A wire network of eight cells at flux 3/10 per square

· 1 2 · ·
3 4 5 5 6
7 4 4 5 8

Equal digits mark the unit squares of one cell, and thin wires follow the cells' outlines. With f = 3/10 flux quanta per square, bound the lowest eigenvalue λ of (−i d/ds − a)², where a is the vector potential along a wire and junctions are Kirchhoff. In a superconductor, λ sets the Little–Parks shift of Tc.

Bounds are rounded outwards (lower ones down, upper ones up). Percentages come from the printed bounds.

From the picture's lower left corner, the junctions are at A(2, 3), B(1, 2), C(2, 2), D(3, 2), E(4, 2), F(0, 1), G(1, 1), H(4, 1), I(5, 1), J(1, 0), K(3, 0), L(4, 0). A ring of length P whose flux is δ from an integer costs at least (2πδ/P)². Share out each wire's kinetic energy among rings:

cells enclosed | wires | P | flux | level | share | share×level ≥
1 | AB AC BC | 4 | 3/10 | 9π²/400 | 1/2 | 0.1110
2 | AC AD CD | 4 | 3/10 | 9π²/400 | 1/2 | 0.1110
3 | BF BG FG | 4 | 3/10 | 9π²/400 | 1/2 | 0.1110
6 | EH EI HI | 4 | 3/10 | 9π²/400 | 1/2 | 0.1110
7 | FG FJ GJ | 4 | 3/10 | 9π²/400 | 1/2 | 0.1110
8 | HI HL IL | 4 | 3/10 | 9π²/400 | 1/2 | 0.1110
3, 4, 7 | BC BF CK FJ JK | 10 | 3/2 | π²/100 | 1/2 | 0.0493
5, 6, 8 | CD CK DE EI IL KL | 10 | 3/2 | π²/100 | 1/2 | 0.0493
1, 2, 4, 5 | AB AD BG DE EH GJ HL JK KL | 12 | 12/5 | π²/225 | 1/2 | 0.0219

No wire's shares may exceed 1 in all, and each wire collects share×level from every ring through it. The phase θ is for later.

wire | cells beside it | ℓ | θ = 2πf∫x dy | share used | cost per probability
AB | 1 | 2 | −3π/5 | 1 | 0.1110 + 0.0219 = 0.1329
AC | 1, 2 | 1 | −6π/5 | 1 | 0.1110 + 0.1110 = 0.2220
AD | 2 | 2 | −9π/5 | 1 | 0.1110 + 0.0219 = 0.1329
BC | 1, 4 | 1 | 0 | 1 | 0.1110 + 0.0493 = 0.1603
BF | 3 | 2 | 0 | 1 | 0.1110 + 0.0493 = 0.1603
BG | 3, 4 | 1 | −3π/5 | 1 | 0.1110 + 0.0219 = 0.1329
CD | 2, 5 | 1 | 0 | 1 | 0.1110 + 0.0493 = 0.1603
CK | 4, 5 | 3 | −3π | 1 | 0.0493 + 0.0493 = 0.0986
DE | 5 | 1 | 0 | 1 | 0.0493 + 0.0219 = 0.0712
EH | 5, 6 | 1 | −12π/5 | 1 | 0.1110 + 0.0219 = 0.1329
EI | 6 | 2 | −3π | 1 | 0.1110 + 0.0493 = 0.1603
FG | 3, 7 | 1 | 0 | 1 | 0.1110 + 0.1110 = 0.2220
FJ | 7 | 2 | 0 | 1 | 0.1110 + 0.0493 = 0.1603
GJ | 4, 7 | 1 | −3π/5 | 1 | 0.1110 + 0.0219 = 0.1329
HI | 6, 8 | 1 | 0 | 1 | 0.1110 + 0.1110 = 0.2220
HL | 5, 8 | 1 | −12π/5 | 1 | 0.1110 + 0.0219 = 0.1329
IL | 8 | 2 | −3π | 1 | 0.1110 + 0.0493 = 0.1603
JK | 4 | 2 | 0 | 1 | 0.0493 + 0.0219 = 0.0712
KL | 5 | 1 | 0 | 1 | 0.0493 + 0.0219 = 0.0712

The cheapest wire bounds the whole, so λ ≥ 0.0712, set by DE, JK and KL. From above, London's trial state has constant modulus. If its phase winds (0, 0, 0, 1, 1, 0, 0, 0) times around the cells, its loop currents 2πj obey Kirchhoff's equations, with lengths as resistances and winding − flux as the source:

4j₁ − j₂ − j₄ = −3/10
−j₁ + 4j₂ − j₅ = −3/10
4j₃ − j₄ − j₇ = −3/10
−j₁ − j₃ + 8j₄ − 3j₅ − j₇ = 1 − 9/10
−j₂ − 3j₄ + 8j₅ − j₆ − j₈ = 1 − 9/10
−j₅ + 4j₆ − j₈ = −3/10
−j₃ − j₄ + 4j₇ = −3/10
−j₅ − j₆ + 4j₈ = −3/10

Thus j = (−7, −7, −7, −3, −3, −7, −7, −7)/60, and Σj×(right side) = 1/5. Times 4π², over the total length 28, this gives λ ≤ 0.2820. The windings (0, 1, 0, 1, 1, 0, 0, 0) give the next-lowest value, 0.3514.

Solving on each wire gives an exact count. The levels below k² number Σ⌊kℓ/π⌋ plus the negative pivots of the Hermitian matrix with diagonal Σ cot kℓ and off-diagonals −Σexp(iθ)/sin kℓ.

Here every kℓ is below π, so only the pivots count.

k | pivots, A to L | count
0.4513 | 3.64, 5.26, 4.06, 3.45, 3.39, 3.25, 3.47, 4.63, 2.13, 2.08, 1.73, 0.0015 | 0
0.4514 | 3.64, 5.26, 4.06, 3.45, 3.39, 3.25, 3.47, 4.63, 2.13, 2.08, 1.73, −0.0019 | 1

The count gives 0.203671 ≤ λ ≤ 0.203762. The rings reach 35% of that upper bound, and London's exceeds it by 38%.

The three methods at this and other fields:

flux f | rings' bound, best shares | λ | London's bound | windings
1/12 | 0.0360 | 0.0751 to 0.0752 | 0.0980 | (0, 0, 0, 0, 0, 0, 0, 0)
1/6 | 0.0587 | 0.141 to 0.142 | 0.157 | (0, 0, 0, 1, 1, 0, 0, 0)
1/4 | 0.0685 | 0.155 to 0.156 | 0.177 | (0, 0, 0, 1, 1, 0, 0, 0)
3/10 | 0.0712 | 0.203671 to 0.203762 | 0.282 | (0, 0, 0, 1, 1, 0, 0, 0)
1/3 | 0.0371 | 0.226 to 0.227 | 0.392 | (0, 0, 0, 1, 1, 0, 0, 0)
5/12 | 0.0669 | 0.254 to 0.255 | 0.465 | (0, 1, 0, 1, 1, 0, 1, 1)
1/2 | 0.107 | 0.277 to 0.278 | 0.468 | (0, 1, 0, 2, 1, 0, 1, 1)